A trapped particle with a non-parabolic dispersion

(a) A particle in three dimensions has the energy K + 4r², with ħ = 1 and K = 2p⁶ + 16p⁴ − 16p², where p is the size of its momentum. Enclose its lowest level, written 4E₀.
(b) Enclose its lowest level with angular momentum ℓ = 1, written 4E₀. The rest is as in (a).
(c) Enclose its lowest level with angular momentum ℓ = 3, written 4E₀. The rest is as in (a).

Bounds are rounded outwards (lower ones down, upper ones up). Gaps and percentages come from the rounded numbers as printed.

(a) In momentum space the trap acts as the kinetic energy and K as the potential. Renaming p as r and dividing by 4 gives H = −∇² + V. Here V = r⁶/2 + 4r⁴ − 4r². The ground state has no node, so work among radial states. Here ∇²ψ = ψ″ + 2ψ′/r, with weight r².

For real W(r), integrating ‖ψ′ + Wψ‖² by parts gives H = A†A + U, with A = d/dr + W and U = V + div W − W², where div W = W′ + 2W/r (it is enough to treat ψ that vanish near r = 0). As A†A ≥ 0, E₀ ≥ inf U, and a number lies under U if the difference can be written with no negative term.

With W = ar, U = r⁶/2 + 4r⁴ − (a² + 4)r² + 3a, and inf U is largest near a = 1.86. For W = 2r,
  div W = 6 and W² = 4r²
  U = r⁶/2 + 4r⁴ − 8r² + 6
  U − 19/8 = r⁶/2 + 4r⁴ − 8r² + 29/8 = (r² − 1)²(r²/2 + 1/2) + (9/2)(r² − 5/6)² ≥ 0
so E₀ ≥ 19/8 = 2.375.

With W = br² + a, U = r⁶/2 + (4 − b²)r⁴ − (2ab + 4)r² + 4br − a² + 2a/r, and inf U is largest near a = 0.301 and b = 2.01. For W = 199r²/100 + 31/100,
  div W = 199r/25 + 31/(50r) and W² = 39601r⁴/10000 + 6169r²/5000 + 961/10000
  U = r⁶/2 + 399r⁴/10000 − 26169r²/5000 + 199r/25 − 961/10000 + 31/(50r)
  r(U − 1891/500) = r⁷/2 + 399r⁵/10000 − 26169r³/5000 + 199r²/25 − 38781r/10000 + 31/50 = (r − 1)²[(r − 2/5)²(r³/2 + 7r²/5 + 3959r/1600 + 301/80) + 4221r³/40000 + 91r²/1250] + (1/20)(r − 3/5)² ≥ 0
so E₀ ≥ 1891/500 = 3.782.

Upper bound. The mean energy of any trial state is at least E₀. The state ψ = e^(−ar²/2) has ⟨rⁿ⁺²⟩/⟨rⁿ⟩ = (n + 3)/(2a), and kinetic energy 3a/2. So ⟨H⟩ = 3a/2 + 105/(16a³) + 15/a² − 6/a, which has a minimum near a = 2.48, and a = 5/2 gives E₀ ≤ 15/4 + 21/50 + 12/5 − 12/5 = 417/100 = 4.17.

A more flexible state does better. Take ψ = (1 + 3r²/2)φ with φ = e^(−15r²/8), so that ψ′/φ = −45r³/8 − 3r/4. Averaging over the normalized φ², ⟨rⁿ⁺²⟩/⟨rⁿ⟩ = 2(n + 3)/15, so ⟨r²⟩ = 2/5, ⟨r⁴⟩ = 4/15, ⟨r⁶⟩ = 56/225, ⟨r⁸⟩ = 112/375 and ⟨r¹⁰⟩ = 2464/5625. Then
  norm = ⟨9r⁴/4 + 3r² + 1⟩ = 3/5 + 6/5 + 1 = 14/5
  kinetic = ⟨2025r⁶/64 + 135r⁴/16 + 9r²/16⟩ = 63/8 + 9/4 + 9/40 = 207/20
  potential = ⟨9r¹⁰/8 + 21r⁸/2 + 7r⁶/2 − 8r⁴ − 4r²⟩ = 308/625 + 392/125 + 196/225 − 32/15 − 8/5 = 4312/5625
and E₀ ≤ (207/20 + 4312/5625)/(14/5) < 3.971.

So 3.782 ≤ E₀ ≤ 3.971, a gap of 3.9% of the zero-point energy (4.89). Numerically (uncertified) E₀ ≈ 3.9428. On the same scale the lower bounds 2.375 and 3.782 miss it by 32% and 3.3%, and the upper bounds 4.170 and 3.971 by 4.6% and 0.58%.

(b) Here V = r⁶/2 + 4r⁴ − 4r². Writing ψ = rYf(r), with Y a spherical harmonic, makes f a radial function in 5 dimensions, with ∇²f = f″ + 4f′/r and weight r⁴.

For real W(r), integrating ‖f′ + Wf‖² by parts gives H = A†A + U, with A = d/dr + W and U = V + div W − W², where div W = W′ + 4W/r (it is enough to treat f that vanish near r = 0).

With W = ar, U = r⁶/2 + 4r⁴ − (a² + 4)r² + 5a, and inf U is largest near a = 2.42. For W = 5r/2,
  div W = 25/2 and W² = 25r²/4
  U = r⁶/2 + 4r⁴ − 41r²/4 + 25/2
  U − 20/3 = r⁶/2 + 4r⁴ − 41r²/4 + 35/6 = (1/2)r²(r² − 1)² + 5(r² − 43/40)² + 53/960 ≥ 0
so E₀ ≥ 20/3 > 6.666.

Upper bound. The state f = e^(−ar²/2) has ⟨rⁿ⁺²⟩/⟨rⁿ⟩ = (n + 5)/(2a), and kinetic energy 5a/2. So ⟨H⟩ = 5a/2 + 315/(16a³) + 35/a² − 10/a, which has a minimum near a = 2.90, and a = 3 gives E₀ ≤ 15/2 + 35/48 + 35/9 − 10/3 = 1265/144 < 8.785.

A more flexible state does better. Take f = (1 + 8r²/5)φ with φ = e^(−2r²), so that f′/φ = −32r³/5 − 4r/5. Averaging over the normalized φ², ⟨rⁿ⁺²⟩/⟨rⁿ⟩ = (n + 5)/8, so ⟨r²⟩ = 5/8, ⟨r⁴⟩ = 35/64, ⟨r⁶⟩ = 315/512, ⟨r⁸⟩ = 3465/4096 and ⟨r¹⁰⟩ = 45045/32768. Then
  norm = ⟨64r⁴/25 + 16r²/5 + 1⟩ = 7/5 + 2 + 1 = 22/5
  kinetic = ⟨1024r⁶/25 + 256r⁴/25 + 16r²/25⟩ = 126/5 + 28/5 + 2/5 = 156/5
  potential = ⟨32r¹⁰/25 + 296r⁸/25 + 153r⁶/50 − 44r⁴/5 − 4r²⟩ = 9009/5120 + 25641/2560 + 9639/5120 − 77/16 − 5/2 = 3249/512
and E₀ ≤ (156/5 + 3249/512)/(22/5) = 96117/11264 < 8.534.

So 6.666 ≤ E₀ ≤ 8.534, a gap of 20% of the height above the bottom of the well (9.44). Numerically (uncertified) E₀ ≈ 8.4982. On the same scale the lower bound misses it by 19%, and the upper bounds 8.785 and 8.534 by 3.0% and 0.38%.

(c) Here V = r⁶/2 + 4r⁴ − 4r². Writing ψ = r³Yf(r), with Y a spherical harmonic, makes f a radial function in 9 dimensions, with ∇²f = f″ + 8f′/r and weight r⁸.

For real W(r), integrating ‖f′ + Wf‖² by parts gives H = A†A + U, with A = d/dr + W and U = V + div W − W², where div W = W′ + 8W/r (it is enough to treat f that vanish near r = 0).

With W = ar, U = r⁶/2 + 4r⁴ − (a² + 4)r² + 9a, and inf U is largest near a = 3.20. For W = 3r,
  div W = 27 and W² = 9r²
  U = r⁶/2 + 4r⁴ − 13r² + 27
  U − 143/8 = r⁶/2 + 4r⁴ − 13r² + 73/8 = (r² − 4/3)²(r²/2 + 286/57) + (6/19)(r² − 29/36)² ≥ 0
so E₀ ≥ 143/8 > 17.87.

Upper bound. Take f = φ = r^(3/2) e^(−9r²/4), so that f′/φ = 3/(2r) − 9r/2. Averaging over the normalized φ², ⟨rⁿ⁺²⟩/⟨rⁿ⟩ = (n + 12)/9, so ⟨1/r²⟩ = 9/10, ⟨r²⟩ = 4/3, ⟨r⁴⟩ = 56/27 and ⟨r⁶⟩ = 896/243. Then
  kinetic = ⟨81r²/4 − 27/2 + 9/(4r²)⟩ = 27 − 27/2 + 81/40 = 621/40
  potential = ⟨r⁶/2 + 4r⁴ − 4r²⟩ = 448/243 + 224/27 − 16/3 = 1168/243
and E₀ ≤ 621/40 + 1168/243 = 197623/9720 < 20.34.

So 17.87 ≤ E₀ ≤ 20.34, a gap of 12% of the height above the bottom of the well (21.2). Numerically (uncertified) E₀ ≈ 20.222. On the same scale the lower bound misses it by 11%, and the upper by 0.56%.